O(3) quantum rotors on the zigzag chain

Each site of the infinite zigzag chain (short bonds join i to i + 1, and long bonds i to i + 2) has a unit vector n with 3 components, whose squared angular momentum L² has levels l(l + 1). A site has 2 short bonds and 2 long bonds.
H = ½ Σ L_i² − (1/3) Σ_short n_i·n_j − (1/6) Σ_long n_i·n_j.
Bound the ground-state energy per site, e.

Bounds are rounded outwards (lower ones down, upper ones up). Gaps come from the printed bounds.

Write the coupling as −½n·γn, where the matrix γ has 1/3 on short bonds and 1/6 on long bonds. Then −1 ≤ γ ≤ 1, and dropping L² gives e ≥ −1/2. Next give each bond the share |γ_ij| of its ends' kinetic energy. Its ground state is rotation invariant, and there it is |γ_ij| times the pendulum L² − cos θ, with cos θ = n_i·n_j, which is tridiagonal on the zonal harmonics C_l, since cos θ C_l = ((l + 1)C_(l+1) + l C_(l−1))/(2l + 1). Its off-diagonal entries are negative, so putting any positive numbers in place of the C_l bounds it by the least ratio of a row's value to its C_l. Successive ratios C_l/C_(l−1) = 0.158, 0.072, 1, 1, … give at least −0.1581. The shares add up to ½ per site, so e ≥ −0.080.

Completing a square gives L_i² ≥ div F_i − F_i² for any tangent field F_i. For a matrix B = b(γ), let F_i be the part of (Bn)_i tangent to the sphere, and s = n_i·(Bn)_i. Then L_i² ≥ 2(B_ii − s) + s² − (Bn)_i², and s² − 2s ≥ −1. What is left of H is a quadratic form in unit vectors, which its extreme eigenvalue bounds, so
e ≥ tr b − 1/2 − ½ max(b² + γ),
with the trace taken per site and the maximum over −1 ≤ γ ≤ 1. Closed walks, with steps u = 1/3 and v = 1/6, give tr γ² = 2u² + 2v² = 5/18, tr γ³ = 6u²v = 1/9, tr γ⁴ = 6u⁴ + 24u²v² + 6v⁴ = 11/72, tr γ⁵ = 40u⁴v + 60u²v³ = 55/486 and tr γ⁶ = 20u⁶ + 210u⁴v² + 180u²v⁴ + 20v⁶ ≈ 0.115, while tr γ = 0.
b = 1.16 − 0.431γ has tr b = 1.16 and b² + γ = 1.3456 + 0.00008γ + 0.185761γ² ≤ 1.5315, so e ≥ −0.106.
b = 1.148 − 0.459γ − 0.118γ² has tr b ≈ 1.11522 and b² + γ = 1.317904 − 0.053864γ − 0.060247γ² + 0.108324γ³ + 0.013924γ⁴ ≤ 1.3261, so e ≥ −0.048.
b = 1.142 − 0.443γ − 0.107γ² − 0.04γ³ has tr b ≈ 1.10783 and b² + γ = 1.304164 − 0.011812γ − 0.048139γ² + 0.003442γ³ + 0.046889γ⁴ + 0.00856γ⁵ + 0.0016γ⁶ ≤ 1.3049, so e ≥ −0.045.
The spherical model's b = √(1.269 − γ) has tr b ≥ 1.0931 by Gauss quadrature, so e ≥ −0.042.

From above, independent rotors with |ψ|² = exp(κ cos θ) have ⟨cos θ⟩ = m(κ) = coth κ − 1/κ and energy ¼κm − ½m². No κ that was tried goes below 0. Let h = γn. The Jastrow state |ψ|² = exp(½β Σ n·h) has, by parts, the energy (¼β − ½)⟨n·h⟩. Take β = 0.94. Given the neighbours, n·h has the mean |h|m(β|h|). As m(x)/x falls, |h| ≤ 1, and ⟨h²⟩ ≥ 5/18 by Griffiths' inequality, ⟨n·h⟩ ≥ (5/18)m(0.94) ≥ 0.08230, and e ≤ −0.021. If |ψ|² is the distribution of the directions of correlated Gaussian vectors, the bound is only −0.018.

The table collects the lower bounds, by the degree of b. Gaps to −0.021 are relative to the best trial state's |e|, 0.021.
method | e ≥ | gap | seconds
single bonds | −0.080 | 281% | –
degree 1 | −0.106 | 405% | 0.005
degree 2 | −0.048 | 129% | 0.005
degree 3 | −0.045 | 114% | 0.007
degree 5 | −0.042 | 100% | 0.01
degree 8 | −0.042 | 100% | 0.04
square root | −0.042 | 100% | 0.2
So −0.042 ≤ e ≤ −0.021. Second-order perturbation theory gives −(1/9 + 1/36)/6 ≈ −0.023, which isn't excluded. Spin waves give −1/2 + 0.935 ≈ 0.44, above a trial state.

With N components, the coupling scaled as N(N − 1), and the better lower bound's gap relative to the size of the upper bound:
N | factor | e ≥ (bonds) | e ≥ (square root) | e ≤ | state | gap
2 | 1/3 | −0.0267 | −0.0191 | −0.0073 | Jastrow | 162%
5 | 10/3 | −0.261 | −0.113 | −0.072 | Jastrow | 57%
9 | 12 | −0.931 | −0.360 | −0.280 | Gaussian | 29%
16 | 40 | −3.081 | −1.129 | −0.983 | Gaussian | 15%
32 | 496/3 | −12.681 | −4.496 | −4.198 | Gaussian | 7.1%